Order of two Bloch levels at Γ in a tetragonal lattice with space group P4̄b2

A particle in the infinite continuum has H = −∇² + V, with

V = 1.5 C₁ − 0.6 C₂ + 2 C₃
C₁ = cos z
C₂ = sin 2x sin y − sin x sin 2y
C₃ = sin 2x sin y sin z + sin x sin 2y sin z

The coordinates are the phases bᵢ·r of the cell's reciprocal basis, so ∇² = ∂x² + ∂y² + 1.5∂z², with energies in units of ħ²b₁²/2m. Reciprocal vectors G = (h, j, l) have integer entries, and |G|² = h² + j² + 1.5l².

At Bloch vector k = (0, 0, 0), sector A is odd under (x, y, z) → (−x + π, y + π, z) and (−x, −y, z). Sector B is even under (−y + π, −x + π, −z), and odd under (−x + π, y + π, z). Bound their lowest levels, E_A and E_B, and Δ = E_B − E_A.

Bounds are rounded outwards (lower ones down, upper ones up). Percentages and bounds on Δ come from the printed numbers.

Term by term V ≥ −(1.5×1 + 0.6×2 + 2×2) = −6.7, and subdividing the cell proves V ≥ v = −3.51.

Sector A has symmetrized waves of kinetic energy 1, 2, 2.5, …, of which 19 are needed.

function | kinetic energy t | mean square
f₁ = sin y | 1 | 1/2
f₂ = sin x cos y | 2 | 1/4
f₃ = sin y cos z | 2.5 | 1/4
f₄ = sin x cos y sin z | 3.5 | 1/8
f₅ = sin x cos y cos z | 3.5 | 1/8
f₆ = sin 2x | 4 | 1/2
f₇ = sin 2x sin z | 5.5 | 1/4
f₈ = sin 2x cos z | 5.5 | 1/4
f₉ = sin y cos 2z | 7 | 1/4
f₁₀ = sin 2x cos 2y | 8 | 1/4
f₁₁ = sin x cos y sin 2z | 8 | 1/8
f₁₂ = sin 2x cos 2y sin z | 9.5 | 1/8
f₁₃ = sin 2x cos 2y cos z | 9.5 | 1/8
f₁₄ = sin 2x sin 2z | 10 | 1/4
f₁₅ = sin x cos 3y | 10 | 1/4
f₁₆ = sin x cos 3y sin z | 11.5 | 1/8
f₁₇ = sin x cos 3y cos z | 11.5 | 1/8
f₁₈ = sin 2x cos 2y sin 2z | 14 | 1/8
f₁₉ = sin x cos 3y sin 2z | 16 | 1/8

C₁f₁ = f₃
C₂f₁ = −(1/2) f₂ + (1/2) f₆ − (1/2) f₁₀ + (1/2) f₁₅
C₃f₁ = (1/2) f₄ + (1/2) f₇ − (1/2) f₁₂ − (1/2) f₁₆
Vf₁ = 0.3 f₂ + 1.5 f₃ + f₄ − 0.3 f₆ + f₇ + 0.3 f₁₀ − f₁₂ − 0.3 f₁₅ − f₁₆
C₁f₃ = (1/2) f₁ + (1/2) f₉
C₂f₃ = −(1/2) f₅ + (1/2) f₈ − (1/2) f₁₃ + (1/2) f₁₇
C₃f₃ = (1/4) f₁₁ + (1/4) f₁₄ − (1/4) f₁₈ − (1/4) f₁₉
Vf₃ = 0.75 f₁ + 0.3 f₅ − 0.3 f₈ + 0.75 f₉ + 0.5 f₁₁ + 0.3 f₁₃ + 0.5 f₁₄ − 0.3 f₁₇ − 0.5 f₁₈ − 0.5 f₁₉

So f₁ has energy θ = 1, and squared couplings (after normalization) w₂ = 0.3²/2 = 0.045, w₃ = 1.5²/2 = 1.125, w₄ = 1²/4 = 0.25, w₆ = 0.3² = 0.09, w₇ = 1²/2 = 0.5, w₁₀ = 0.3²/2 = 0.045, w₁₂ = 1²/4 = 0.25, w₁₅ = 0.3²/2 = 0.045 and w₁₆ = 1²/4 = 0.25. Orthogonal to f₁ and f₃, H ≥ t + v ≥ 2 − 3.51 = −1.51. So E = −1.54 is a lower bound if the Schur complement of H − E on f₁ and f₃ is nonnegative. Each other function lowers that by at most the product of its couplings over t + v − E, which leaves 1/2 × [[a, b], [b, c]], with
a = 2.54 − 0.045/0.03 − 0.25/1.53 − 0.09/2.03 − 0.5/3.53 − 0.045/6.03 − 0.25/7.53 − 0.045/8.03 − 0.25/9.53 ≥ 0.618
c = 2.02 − 0.0225/1.53 − 0.045/3.53 − 0.28125/5.03 − 0.0625/6.03 − 0.0225/7.53 − 0.125/8.03 − 0.0225/9.53 − 0.0625/12.03 − 0.0625/14.03 ≥ 1.895
b = 0.75
As a > 0 and ac ≥ b², E_A ≥ −1.54. From above, f₁ + u f₃ has energy (1 + 1.5 u + 1.25 u²)/(1 + 0.5 u²), and u = −0.73 gives E_A ≤ 0.46.

Sector B starts at t = 1, 2, 2.5, …, of which eleven are needed.

function | t | mean square
g₁ = cos x − cos y | 1 | 1
g₂ = sin x sin y | 2 | 1/4
g₃ = cos x cos z − cos y cos z | 2.5 | 1/2
g₄ = sin x sin y cos z | 3.5 | 1/8
g₅ = cos x cos 2z − cos y cos 2z | 7 | 1/2
g₆ = sin 2x sin 2y | 8 | 1/4
g₇ = sin 2x sin 2y cos z | 9.5 | 1/8
g₈ = sin 3x sin y + sin x sin 3y | 10 | 1/2
g₉ = sin 3x sin y cos z + sin x sin 3y cos z | 11.5 | 1/4
g₁₀ = sin 3x sin y sin z − sin x sin 3y sin z | 11.5 | 1/4
g₁₁ = sin 3x sin y sin 2z − sin x sin 3y sin 2z | 16 | 1/4

C₁g₁ = g₃
C₂g₁ = g₂ − g₆ + (1/2) g₈
C₃g₁ = (1/2) g₁₀
Vg₁ = −0.6 g₂ + 1.5 g₃ + 0.6 g₆ − 0.3 g₈ + g₁₀
C₁g₃ = (1/2) g₁ + (1/2) g₅
C₂g₃ = g₄ − g₇ + (1/2) g₉
C₃g₃ = (1/4) g₁₁
Vg₃ = 0.75 g₁ − 0.6 g₄ + 0.75 g₅ + 0.6 g₇ − 0.3 g₉ + 0.5 g₁₁

Here θ = 1, and w₂ = 0.6²/4 = 0.09, w₃ = 1.5²/2 = 1.125, w₆ = 0.6²/4 = 0.09, w₈ = 0.3²/2 = 0.045 and w₁₀ = 1²/4 = 0.25. Keeping g₁ and g₃, with E = −1.56 below 2 − 3.51:
a = 2.56 − 0.09/0.05 − 0.09/6.05 − 0.045/8.05 − 0.25/9.55 ≥ 0.713
c = 2.03 − 0.045/1.55 − 0.28125/5.05 − 0.045/7.55 − 0.0225/9.55 − 0.0625/14.05 ≥ 1.932
b = 0.75
As a > 0 and ac ≥ b², E_B ≥ −1.56. From above, g₁ + u g₃ has energy (1 + 1.5 u + 1.25 u²)/(1 + 0.5 u²), and u = −0.73 gives E_B ≤ 0.46.

So far −2.02 ≤ Δ ≤ 2, which leaves the order open. Now let P project on a sector's n functions of least kinetic energy, listed above or not. Ritz's upper bound ignores the rest. Schur's lower bound keeps the couplings to them, but lowers V to −3.51 among them. Aronszajn's lowers W = V + 3.51 ≥ 0 to WP(PWP)⁻¹PW, and also bounds the second level, which Temple's inequality needs.

sector | n | Ritz (upper) | Schur | Aronszajn | Temple | (upper − best lower)/splitting | time
A | 1 | 1.00 | −1.63 | −1.52 | no bound | 2026% | 4 ms
A | 4 | 0.43 | −0.59 | −0.37 | no bound | 643% | 4 ms
A | 9 | 0.33 | −0.03 | 0.03 | −1.49 | 241% | 5 ms
A | 20 | 0.225 | 0.134 | 0.140 | −0.511 | 68% | 7 ms
A | 47 | 0.1667 | 0.1610 | 0.1612 | 0.0862 | 4.4% | 12 ms
A | 104 | 0.16229 | 0.16212 | 0.16212 | 0.15812 | 0.14% | 30 ms
A | 230 | 0.16214457 | 0.16214368 | 0.16214369 | 0.16210530 | 0.00071% | 0.1 s
B | 1 | 1.00 | −1.63 | −1.53 | no bound | 2034% | 4 ms
B | 4 | 0.40 | −0.61 | −0.31 | −18.93 | 571% | 4 ms
B | 10 | 0.329 | 0.267 | 0.270 | −0.288 | 47% | 4 ms
B | 22 | 0.2922 | 0.2849 | 0.2852 | 0.1836 | 5.6% | 6 ms
B | 49 | 0.28670 | 0.28651 | 0.28651 | 0.28117 | 0.15% | 9 ms
B | 108 | 0.2865359 | 0.2865347 | 0.2865348 | 0.2864820 | 0.00088% | 25 ms

Hence 0.12439023 ≤ Δ ≤ 0.12439221, and A is lower. Among all the levels at this k (uncertified), E_A is shared by bands 2 and 3 and E_B is band 5.

First-order perturbation theory gives Δ = 0, missing the splitting. Second order gives 1 − 0.045/1 − 1.125/1.5 − 0.25/2.5 − 0.09/3 − 0.5/4.5 − 0.045/7 − 0.25/8.5 − 0.045/9 − 0.25/10.5 ≈ −0.1008 for A, which is provably too low, by about 211% of |Δ|. For B it gives 1 − 0.09/1 − 1.125/1.5 − 0.09/7 − 0.045/9 − 0.25/10.5 ≈ 0.1183, which is provably too low, by about 135% of |Δ|.

Against E_A ≈ 0.162, at n = 9 the Ritz value, 0.326, is 0.164 too high and the Schur bound, −0.022, is 0.184 too low. The omitted part of the state has mean kinetic energy 7.1 and mean potential −0.4 (uncertified), where the bound assumes −3.51. Giving every omitted function the least of their kinetic energies, 5.5, makes the Schur bound −0.223, which multiplies its error by 2.1. Using the floor −6.7 instead makes the Schur bound −1.556, which multiplies its error by 9.3.